The scattering parameter of the finite-range potential 1 − r + r² in two dimensions, |m| = 1, bounded by its Born series

In the continuum in two dimensions, H = −∇² + g v(r) (ħ = 1, mass ½), with v(r) = 1 − r + r² for r < 1 and v = 0 beyond. At zero energy and |m| = 1 the radial function R approaches r − a/r. How tightly do N Born terms confine a at g = 150 and g = −6.3, and what changes with |m| = 2?

Bounds are rounded outwards (lower ones down, upper ones up), as is the limit on the eigenvalues x, but coefficients in formulas go to the nearest. Percentages, except shares of μ, come from the printed numbers.

Expand R/r = Σ(−g)ⁿfₙ from the free solution f₀ = 1. Later orders are bounded and solve −fₙ₊₁″ − 3fₙ₊₁′/r = v fₙ with fₙ₊₁′(1) = −2fₙ₊₁(1). Then a = m₀g − m₁g² + m₂g³ − …, with mₙ = fₙ₊₁(1).

v f₀ = 1 − r + r²
f₁ = 5/24 − r²/8 + r³/15 − r⁴/24
m₀ = 13/120 ≈ 0.1083333
v f₁ = 5/24 − 5r/24 + r²/12 + 23r³/120 − 7r⁴/30 + 13r⁵/120 − r⁶/24
f₂ = 731/22400 − 5r²/192 + r³/72 − r⁴/288 − 23r⁵/4200 + 7r⁶/1440 − 13r⁷/7560 + r⁸/1920
m₁ = 919/60480 ≈ 0.01519511
v f₂ = 731/22400 − 731r/22400 + 443r²/67200 + 23r³/576 − 25r⁴/576 + 599r⁵/50400 + 173r⁶/25200 − 1823r⁷/151200 + 859r⁸/120960 − 271r⁹/120960 + r¹⁰/1920
f₃ = 4025951/838252800 − 731r²/179200 + 731r³/336000 − 443r⁴/1612800 − 23r⁵/20160 + 25r⁶/27648 − 599r⁷/3175200 − 173r⁸/2016000 + 1823r⁹/14968800 − 859r¹⁰/14515200 + 271r¹¹/17297280 − r¹²/322560
m₂ ≈ 0.002188528
m₃ ≈ 0.0003165226, m₄ ≈ 0.00004581133, m₅ ≈ 6.631295×10⁻⁶, m₆ ≈ 9.599185×10⁻⁷

These are moments of a positive measure μ on the eigenvalues x of the Birman–Schwinger kernel K = √v (−∇²)⁻¹ √v, and a = ∫ g dμ/(1 + gx). Here Tr K = 5/24 ≈ 0.20833 and Tr K² = 551/25200 ≈ 0.021865, which exceeds each x², so 0 < x < 1/6.7. For g > −6.7, Jensen's inequality for dμ shows that (13g/120)/(1 + 919g/6552) is below a for repulsion and above it for attraction. For x dμ it gives a ≤ 13g/120 − (919g²/60480)/(1 + 0.144028g). For (1 − 6.7x)dμ, whose mean is (m₁ − 6.7m₂)/(m₀ − 6.7m₁) ≈ 0.0815136, it gives a ≥ 0.0143792g/(1 + 0.0815136g) + 0.0939541g/(1 + 10g/67). With m₀m₂ − m₁² ≈ 6.1993×10⁻⁶, m₀m₃ − m₁m₂ ≈ 1.0350×10⁻⁶ and m₁m₃ − m₂² ≈ 1.9939×10⁻⁸, the two-point Gauss rule sharpens the first formula to (13g/120 + 0.00289218g²)/(1 + 0.166960g + 0.00321638g²). Decimals are shown rounded, while these formulas, the Born sums and the bounds use unrounded ones. The tables use such rules for N moments, fixing nodes at the ends of the range as needed (Radau, Lobatto), and gaps are relative to a as found by direct integration.

At g = 150 the series diverges, its radius being below m₀/m₁ ≈ 7.129:
N | Born sum | lower | upper | gap
1 | 16.25 | 0.694 | 16.3 | 1860%
2 | −325.6 | 0.737 | 1.632 | 106%
3 | 7061 | 0.765 | 1.125 | 43%
4 | −153200 | 0.826 | 1.063 | 28%
5 | 3326000 | 0.827 | 0.855 | 3.3%
6 | −7.221×10⁷ | 0.8392 | 0.854 | 1.8%
7 | 1.568×10⁹ | 0.8393 | 0.84119 | 0.22%
Direct integration (uncertified) gives 0.84054, so the upper bound has 94% of the slack at N = 4. The hard sphere's a ≤ 1 beats the upper bound up to N = 4.

At g = −6.3 the sector has no bound state, since 6.3 < 6.7:
N | Born sum | lower | upper | gap
1 | −0.6825 | −11.44 | −0.68 | 144%
2 | −1.286 | −10.79 | −5.86 | 66%
3 | −1.833 | −10.11 | −7.19 | 39%
4 | −2.331 | −9.10 | −7.4883 | 22%
5 | −2.786 | −7.60 | −7.49535 | 1.4%
6 | −3.201 | −7.5020 | −7.4957740 | 0.083%
7 | −3.579 | −7.495872 | −7.49577988 | 0.0012%
Direct integration (uncertified) gives −7.49578006, so the four-term sum misses by 69% and the Gauss rule by 0.10%.

With |m| = 2, R approaches r² − a/r², R/r² = Σ(−g)ⁿfₙ, f₀ = 1 and −fₙ₊₁″ − 5fₙ₊₁′/r = v fₙ with fₙ₊₁′(1) = −4fₙ₊₁(1):
v f₀ = 1 − r + r²
f₁ = 5/48 − r²/12 + r³/21 − r⁴/32
m₀ = 25/672 ≈ 0.03720238
v f₁ = 5/48 − 5r/48 + r²/48 + 11r³/84 − 109r⁴/672 + 53r⁵/672 − r⁶/32
f₂ = 5473/752640 − 5r²/576 + 5r³/1008 − r⁴/1536 − 11r⁵/3780 + 109r⁶/40320 − 53r⁷/51744 + r⁸/3072
m₁ = 5309/2661120 ≈ 0.001995025
m₂ ≈ 0.0001129698, m₃ ≈ 6.477170×10⁻⁶
Now Tr K = 5/48 ≈ 0.10417 and Tr K² = 4169/1128960 ≈ 0.0036928, so 0 < x < 1/16.4. For g > −16.4, 0.00935198g/(1 + 0.0317397g) + 0.0278504g/(1 + 5g/82) ≤ a ≤ 25g/672 − (5309g²/2661120)/(1 + 0.0566258g). At g = 150 that is 0.655 ≤ a ≤ 0.853, around the integrated 0.7076, a gap of 28% instead of 43%. The Gauss rule (25g/672 + 0.000610004g²)/(1 + 0.0700232g + 0.000718453g²) gives a ≥ 0.6977. Numerically, the largest x is 1/17.36 instead of 1/6.908, and its share of μ 91% instead of 96%.